Moment bounds for a ligand-centred triangle of three spin-1 ions

The cluster has eight orbitals and 10 electrons, with model parameters in eV:
- ions A, B and C: orbitals d₁ and d₂ at ε = −4.8; U = 4, J = 0.6
- ligand L: orbitals x and y at ε = −6; U = 4, J = 1.2
Each atom has Σ εᵢnᵢ + U Σ nᵢ↑nᵢ↓, plus Kanamori's (U − 5J/2)nᵢnⱼ − 2J Sᵢ·Sⱼ + J(c†ᵢ↑c†ᵢ↓cⱼ↓cⱼ↑ + h.c.) for each pair of its orbitals. The hopping −t Σσ (c†ᵢσ cⱼσ + h.c.) has t = 0.8 for A(d₁)–L(x); t = −0.4 for B(d₁)–L(x) and C(d₁)–L(x); t = 0.69 for B(d₁)–L(y); t = −0.69 for C(d₁)–L(y).

E(S) is this finite model's lowest energy with total spin S, measured from −34.2 eV, the rounded minimum without hopping. Do high-degree operators on single atoms or bilinears between atoms give the better lower bound?

Bounds are rounded outwards (lower ones down, upper ones up). Gaps and percentages come from the printed numbers.

Writing n(s) for n electrons with spin s, the interacting atoms have these lowest energies at and near their fillings:
- A, B and C: 1(1/2) at −4.8; 2(0) at −6.2; 2(1) at −7.4; 3(1/2) at −5.4
- L: 2(0) at −9.2; 2(1) at −11.6; 3(1/2) at −12; 4(0) at −12

Without hopping, a lowest state has 2(1) on A, 2(1) on B, 2(1) on C and 4(0) on L, at −7.4 − 7.4 − 7.4 − 12. With it, numerical eigenvectors give E(0) ≤ −0.8193, E(1) ≤ −0.8148, E(2) ≤ −0.8051 and E(3) ≤ −0.7897. For certified lower bounds we minimize ⟨H⟩ over symmetric moments that make ⟨X†Y⟩ positive semidefinite for X and Y in one list for the whole cluster, in a state annihilated by Σnᵢ − 10, by the total Sᶻ − S and S⁺, and by operators that lead to an impossible sector. The list always has 1, c, c† and the bilinears within each atom.

One route adds the bilinears between atoms, which gives the D, Q and G conditions. The other makes each interacting atom's density matrix positive, and adds the spin-½ parts of its cubic operators c†cc and quintic ones c†c†ccc, with adjoints, in which just one orbital, a hopping one, appears an odd number of times. For example, with A's orbitals numbered in order, the commutator of c₁↑ with that atom's energy is −4.8c₁↑ + 4n₁↓c₁↑ + 2.2n₂↑c₁↑ + 2.8n₂↓c₁↑ − 0.6S⁻₂c₁↓ + 0.6c†₁↓c₂↓c₂↑. Spin dressing adds Sᶻc↑ + S⁻c↓, with an ion's spin and another atom's hopping electron.

constraints | moments for each S | seconds | E(0) ≥ | E(1) ≥ | E(2) ≥ | gap/|E(0)|
atomic density matrices | 143, 286, 286 | 0.5 | −1.435 | −1.396 | −1.126 | 75%
those + cubic | 359, 718, 718 | 2.2 | −0.930 | −0.923 | −0.9015 | 14%
those + cubic + quintic | 863, 1726, 1726 | 12 | −0.928 | −0.922 | −0.8940 | 13%
DQG | 340, 822, 822 | 3.1 | −0.8395 | −0.8308 | −0.8074 | 2.5%
DQG + atomic density matrices | 353, 844, 844 | 5.5 | −0.8395 | −0.8308 | −0.8073 | 2.5%
both routes | 1001, 2140, 2140 | 24 | −0.8359 | −0.8279 | −0.8071 | 2.0%
both + spin dressing | 1376, 2941, 2941 | 53 | −0.8311 | −0.8246 | −0.8068 | 1.4%

For the singlet, which hopping takes down to −0.819 eV, the atomic route leaves 5.4 times the gap that DQG does. The trial states put the triplet 4.5 meV above the singlet, but the best bracket on E(1) is 9.8 meV wide, so the table doesn't prove that order. These are some uncertified optimal moments for S = 0, each rounded on its own, where a hop is Σσ (c†c + h.c.).

mean of | first row | with cubic | DQG | last row | trial state, symmetrized
electrons in A(d₁) | 1.000 | 1.106 | 1.105 | 1.103 | 1.098
electrons in A(d₂) | 1.239 | 1.025 | 1.001 | 1.000 | 1.000
electrons in B(d₁) | 1.000 | 1.105 | 1.105 | 1.102 | 1.097
electrons in B(d₂) | 1.239 | 1.025 | 1.001 | 1.000 | 1.000
electrons in C(d₁) | 1.000 | 1.105 | 1.105 | 1.102 | 1.097
electrons in C(d₂) | 1.239 | 1.025 | 1.001 | 1.000 | 1.000
electrons in L(x) | 1.637 | 1.804 | 1.840 | 1.846 | 1.853
electrons in L(y) | 1.646 | 1.805 | 1.841 | 1.847 | 1.854
spin squared on A | 1.702 | 1.819 | 1.861 | 1.866 | 1.873
spin squared on B | 1.701 | 1.822 | 1.862 | 1.867 | 1.874
spin squared on C | 1.701 | 1.822 | 1.862 | 1.867 | 1.874
hop A(d₁)–L(x) | 1.205 | 0.734 | 0.632 | 0.624 | 0.608
hop B(d₁)–L(x) | −0.610 | −0.367 | −0.317 | −0.313 | −0.305
hop B(d₁)–L(y) | 1.026 | 0.633 | 0.545 | 0.539 | 0.525
hop C(d₁)–L(x) | −0.610 | −0.367 | −0.317 | −0.313 | −0.305
spin product of A and B | −0.761 | −0.859 | −0.890 | −0.895 | −0.901

Scaling every hopping changes the comparison as follows.

S | factor | E(S) ≤ | with cubic | gap | DQG | gap
0 | 0.25 | −0.05895 | −0.05986 | 1.5% | −0.05910 | 0.25%
0 | 0.5 | −0.2274 | −0.2397 | 5.4% | −0.2296 | 0.97%
0 | 2 | −2.6462 | −3.184 | 20% | −2.782 | 5.1%
0 | 4 | −8.7213 | −9.316 | 6.8% | −9.028 | 3.5%
1 | 0.25 | −0.05893 | −0.05981 | 1.5% | −0.05905 | 0.20%
1 | 0.5 | −0.2271 | −0.2389 | 5.2% | −0.2288 | 0.75%
1 | 2 | −2.6150 | −3.154 | 21% | −2.732 | 4.5%
1 | 4 | −8.6688 | −9.262 | 6.8% | −8.890 | 2.6%
2 | 0.25 | −0.058884 | −0.05964 | 1.3% | −0.058905 | 0.036%
2 | 0.5 | −0.22637 | −0.2364 | 4.4% | −0.22665 | 0.12%
2 | 2 | −2.5417 | −2.998 | 18% | −2.5514 | 0.38%
2 | 4 | −7.3701 | −8.122 | 10% | −7.3922 | 0.30%